Energy bounds for the spin-½ Heisenberg chain with bonds from the substitution A → AABB, B → AA

An infinite chain has spins Sₙ of length ½ (ħ = 1). A bond of type A adds Sₙ·Sₙ₊₁ to H, and one of type B adds 0.5 Sₙ·Sₙ₊₁. The letters are those of the infinite word that A → AABB, B → AA generates. Bound the ground-state energy per site, e.

Bounds are rounded outwards (lower ones down, upper ones up). Gaps come from the printed bounds.

The word begins AABBAABBAAAAAABBAABBAAAA. The letter counts transform by [[2, 2], [2, 0]], with leading eigenvalue 1 + √5, so A and B have frequencies (−1 + √5)/2 and (3 − √5)/2. Counting longer words in the substituted ones gives theirs likewise. Share each term equally among the windows of three spins that hold it. H is the sum of the windows' operators, so e is at least the mean of their lowest levels.

bonds | frequency | operator | lowest level
AA | (−5 + 3√5)/4 | 0.5 S₁·S₂ + 0.5 S₂·S₃ | −0.5
AB | (3 − √5)/4 | 0.5 S₁·S₂ + 0.25 S₂·S₃ | −(3 + 2√3)/16 ≈ −0.4040
BA | (3 − √5)/4 | 0.25 S₁·S₂ + 0.5 S₂·S₃ | −(3 + 2√3)/16 ≈ −0.4040
BB | (3 − √5)/4 | 0.25 S₁·S₂ + 0.25 S₂·S₃ | −0.25

So e ≥ −0.4156.

On four spins equal shares give −0.4389. Shares may depend on the word, if they still add up along the chain. These optimized and rounded ones do better:

bonds | frequency | operator | lowest level
AAA | −2 + √5 | 0.25 S₁·S₂ + 0.5 S₂·S₃ + 0.25 S₃·S₄ | −0.5
AAB | (3 − √5)/4 | 0.25 S₁·S₂ + 0.5 S₂·S₃ + 0.25 S₃·S₄ | −0.5
ABB | (3 − √5)/4 | 0.25 S₁·S₂ + 0.25 S₂·S₃ | −0.25
BAA | (3 − √5)/4 | 0.25 S₁·S₂ + 0.5 S₂·S₃ + 0.25 S₃·S₄ | −0.5
BBA | (3 − √5)/4 | 0.25 S₂·S₃ + 0.25 S₃·S₄ | −0.25

So e ≥ −0.4046.

On five spins equal shares give −0.3971. These optimized and rounded ones do better:

bonds | frequency | operator | lowest level
AAAA | (−6 + 3√5)/4 | 0.18 S₁·S₂ + 0.32 S₂·S₃ + 0.32 S₃·S₄ + 0.18 S₄·S₅ | −0.4674
AAAB | (−2 + √5)/4 | 0.18 S₁·S₂ + 0.46 S₂·S₃ + 0.72 S₃·S₄ + 0.38 S₄·S₅ | −0.8191
AABB | (3 − √5)/4 | 0.04 S₁·S₂ + 0.1 S₂·S₃ + 0.08 S₃·S₄ + 0.04 S₄·S₅ | −0.1224
ABBA | (3 − √5)/4 | 0 | 0
BAAA | (−2 + √5)/4 | 0.38 S₁·S₂ + 0.72 S₂·S₃ + 0.46 S₃·S₄ + 0.18 S₄·S₅ | −0.8191
BAAB | (5 − 2√5)/4 | 0.38 S₁·S₂ + 0.86 S₂·S₃ + 0.86 S₃·S₄ + 0.38 S₄·S₅ | −1.1592
BBAA | (3 − √5)/4 | 0.04 S₁·S₂ + 0.08 S₂·S₃ + 0.1 S₃·S₄ + 0.04 S₄·S₅ | −0.1224

So e ≥ −0.3792.

From above, cut the chain into blocks in symmetrized ground states, so that cut bonds average to zero. For example, open blocks have ground energies −0.750 for A, −0.375 for B, −1.616 for AAA, −1.286 for AAB and −1.161 for ABB. Optimized cuts give e ≤ −0.303 for blocks of up to 2 spins, −0.341 for 4, −0.344 for 6, −0.352 for 8, −0.352 for 10, −0.356 for 12 and −0.356 for 14. With up to six, the main blocks are AAAAB (35.4% of the spins), AABBA (35.4%) and AAB (29.2%). After 6 substitutions A and B become blocks of 1344 and 832 spins that tile the chain with the frequencies of A and B. On them, matrix-product states of bond dimension 16 have energies of at most −487.94 and −301.44, so the mean energy over the mean length gives e ≤ −0.3628.

In the optimized lower bounds below, each window may pass to the next any operator on their common spins, which can beat the shares printed above. A gap is the distance to −0.3628, as a fraction of |e| ≈ 0.3628.

spins | words | equal shares | gap | optimized | gap | time
3 | 4 | −0.4156 | 15% | −0.4156 | 15% | 0.1 s
4 | 5 | −0.4389 | 21% | −0.4046 | 12% | 0.2 s
5 | 7 | −0.3971 | 9.5% | −0.379 | 4.5% | 0.4 s
6 | 9 | −0.408 | 12% | −0.379 | 4.5% | 0.7 s
7 | 11 | −0.389 | 7.2% | −0.3723 | 2.6% | 1 s
8 | 12 | −0.395 | 8.9% | −0.3723 | 2.6% | 5 s

Hence −0.3723 ≤ e ≤ −0.3628. The lower bound comes from the optimized windows of seven spins in this table, by a separate certificate that is not printed.